Ground-state conditions on ⟨Z⟩ for the spin-1/2 anisotropic XY model in a field on the hyperhoneycomb lattice, J = (1, 1), η = 0.25, h = 1.2

Spins 1/2 with Pauli matrices X, Y, Z sit on the infinite hyperhoneycomb lattice (the three-coordinated net (10,3)-b). Its 3D cell has four sites (A1 to A4), and A2(0,1,0) is A2 shifted by (0,1,0) cells. Each cell's six bonds form two symmetry classes:
class 1, J₁ = 1: A1–A4, A2–A3 (making dimers)
class 2, J₂ = 1: A1–A2, A1–A2(0,1,0), A3–A4(0,0,−1), A3–A4(1,0,−1) (making chains)
H = Σ J (XᵢXⱼ + η YᵢYⱼ) − h Σ Zᵢ counts each bond once, with η = 0.25 and h = 1.2. Bound m, the mean of ⟨Z⟩ over the sites, from both sides, for every periodic state that has the least energy per site, e.

Bounds and ranges are rounded outwards (lower ends down, upper ends up). Widths and percentages come from the printed numbers.

Let x₁, x₂ be the means of ⟨XX⟩ over each class, y₁, y₂ those of ⟨YY⟩ over each class and m that of ⟨Z⟩ over the sites. Then e = 0.5 x₁ + x₂ + 0.125 y₁ + 0.25 y₂ − 1.2 m. A ground state is stationary, ⟨[H, O]⟩ = 0 for any local O. It is also stable, ⟨P†[H, P]⟩ ≥ 0, as no local operator P can lower its energy (Bratteli–Kishimoto–Robinson). Both conditions are linear in the state, so they survive averaging over symmetries.

Call A1 site 0 and its neighbours A4, A2, A2(0,1,0) sites 1 to 3. Then
  [H, X₀]/2i = −1.2 Y₀ − 0.25 Z₀Y₁ − 0.25 Z₀Y₂ − 0.25 Z₀Y₃
  [H, Y₀]/2i = 1.2 X₀ + Z₀X₁ + Z₀X₂ + Z₀X₃
For P = aX₀ + ibY₀, stability reads a²(1.2 m − 0.25 y₁ − 0.5 y₂) + 2ab(−1.2) + b²(1.2 m − x₁ − 2x₂) ≥ 0 for all real a and b. In particular a = ±b gives 2.4 m − 0.25 y₁ − 0.5 y₂ − x₁ − 2x₂ − 2.4 ≥ 0 and 2.4 m − 0.25 y₁ − 0.5 y₂ − x₁ − 2x₂ + 2.4 ≥ 0.
Stationarity of Y₀X₁, with equivalent strings merged and A3(0,0,1) as site 4, is
  0.75 m + 1.2 x₁ − 1.2 y₁ − 0.5 ⟨Y₀Z₁Y₄⟩ + 2⟨Z₀X₁X₂⟩ = 0.

Any state bounds e from above. These repeat a unit along the given cell vectors, perhaps with commuting or disjoint gates on top, so that interval arithmetic can evaluate them on the infinite lattice.
optimized unit | repeated by | e ≤
four unentangled spins | (1,0,0) (0,1,0) (0,0,1) | −1.74 + 10⁻⁶
four spins with 6 commuting gates exp(−iθSᶻSᶻ), one a bond, in local axes | (1,0,0) (0,1,0) (0,0,1) | −1.7415
one 16-site cluster | (2,−1,0) (1,1,−1) (0,2,0) | −1.7410
one 16-site cluster joined by four 4-site gates | (2,−1,0) (1,1,−1) (0,2,0) | −1.7416

The matrix ⟨P†Q⟩ over any list of operators is positive semidefinite in every state. A ground state averaged over symmetries keeps its energy, so entries can be equated under translations and 16 point operations, and many vanish or coincide by spin symmetries and time reversal. Optimizing over the remaining entries, or moments, is a semidefinite program, whose dual certificate is verified in interval arithmetic. The list is centred on A1, with 1 included, and reach is the sum of an operator's sites' distances from the centre, in bonds. This positivity uses X, Y, Z to reach 3 (66); H's own bond strings to reach 3 (18); other Pauli strings on bonds to reach 3 (63); products of spins two steps apart to reach 2 (81). Stability uses X, Y, Z to reach 3 (66); bond strings to reach 1 (27). The equations come from those short products O of two listed operators whose commutator needs no new moment. Each row minimizes and maximizes m, and also e where no trial energy is assumed.
row | constraints | moments | equations | m | width, of the possible 2 | e | seconds for m
1 | positivity, and e at most the unentangled state's | 941 | 0 | 0.349 to 0.436 | 4.4% | ≥ −1.7427 | 2
2 | positivity, and e at most the best trial state's | 941 | 0 | 0.365 to 0.419 | 2.7% | ≥ −1.7427 | 2
3 | positivity and stationarity, with no trial state | 941 | 60 | −0.867 to 0.867 | 87% | −1.7426 to 1.7426 | 2
4 | row 3, and stability for P on one site | 941 | 60 | 0.305 to 0.867 | 28% | −1.7426 to −1.2244 | 2
5 | row 3, and stability for sums of one-site operators | 1075 | 89 | 0.358 to 0.834 | 24% | −1.7426 to −1.2977 | 3
6 | row 5, with bond strings in those sums | 1321 | 137 | 0.379 to 0.817 | 22% | −1.7426 to −1.3529 | 4
7 | row 6 without stationarity | 1321 | 0 | 0.357 to 0.828 | 24% | −1.7427 to −1.3228 | 3
8 | row 6, and e at most the best trial state's | 1321 | 137 | 0.386 to 0.397 | 0.55% | ≥ −1.7426 | 5
9 | row 8 with longer lists | 3364 | 290 | 0.388 to 0.395 | 0.35% | ≥ −1.7420 | 57

Row 9 takes X, Y, Z to reach 4 (138); H's own bond strings to reach 5 (42); three-spin products to reach 2 (81) for positivity and X, Y, Z to reach 4 (138) for stability. The trial energy alone (row 2) leaves a window of 0.054, stability and stationarity alone (row 6) leave 0.438, and together (row 8) they leave 0.011. With no wavefunction at all, the conditions prove e ≤ −1.3529, which is weaker than even the unentangled state.

The rows' certificates aren't printed. Row 9 gives the best lower bound on e, and a trial state the best upper one. So −1.7420 ≤ e ≤ −1.7416. Diagonalizing 16 sites with periods (2,0,0) (1,0,−1) (0,2,0) gives an uncertified −1.7417.
The result is 0.388 ≤ m ≤ 0.395, from row 9. The unentangled state has 0.400, which is ruled out, and the best trial state has 0.391. Row 8 also bounds other symmetry-averaged means:
mean | proved range
x₁ | −0.845 to −0.836
x₂ | −0.845 to −0.837
y₁ | −0.040 to −0.019
XX on A1–A3 (2 steps apart) | 0.838 to 0.847
XX on A1–A1(0,1,0) (2 steps apart) | 0.837 to 0.847
XX on A1–A4(1,0,0) (3 steps apart) | −0.848 to −0.835

At other fields, row 6 needs no trial state to give:
h | m | e | width of e's range, relative to its lower end
0.45 | −0.067 to 0.636 | −1.5444 to −0.5753 | 63%
0.7 | 0.112 to 0.724 | −1.5896 to −0.8113 | 49%
0.95 | 0.276 to 0.773 | −1.6553 to −1.0837 | 35%
1.45 | 0.469 to 0.860 | −1.8510 to −1.5942 | 14%
1.7 | 0.577 to 0.895 | −1.9850 to −1.8296 | 7.8%
2.2 | 0.794 to 0.940 | −2.3376 to −2.3037 | 1.5%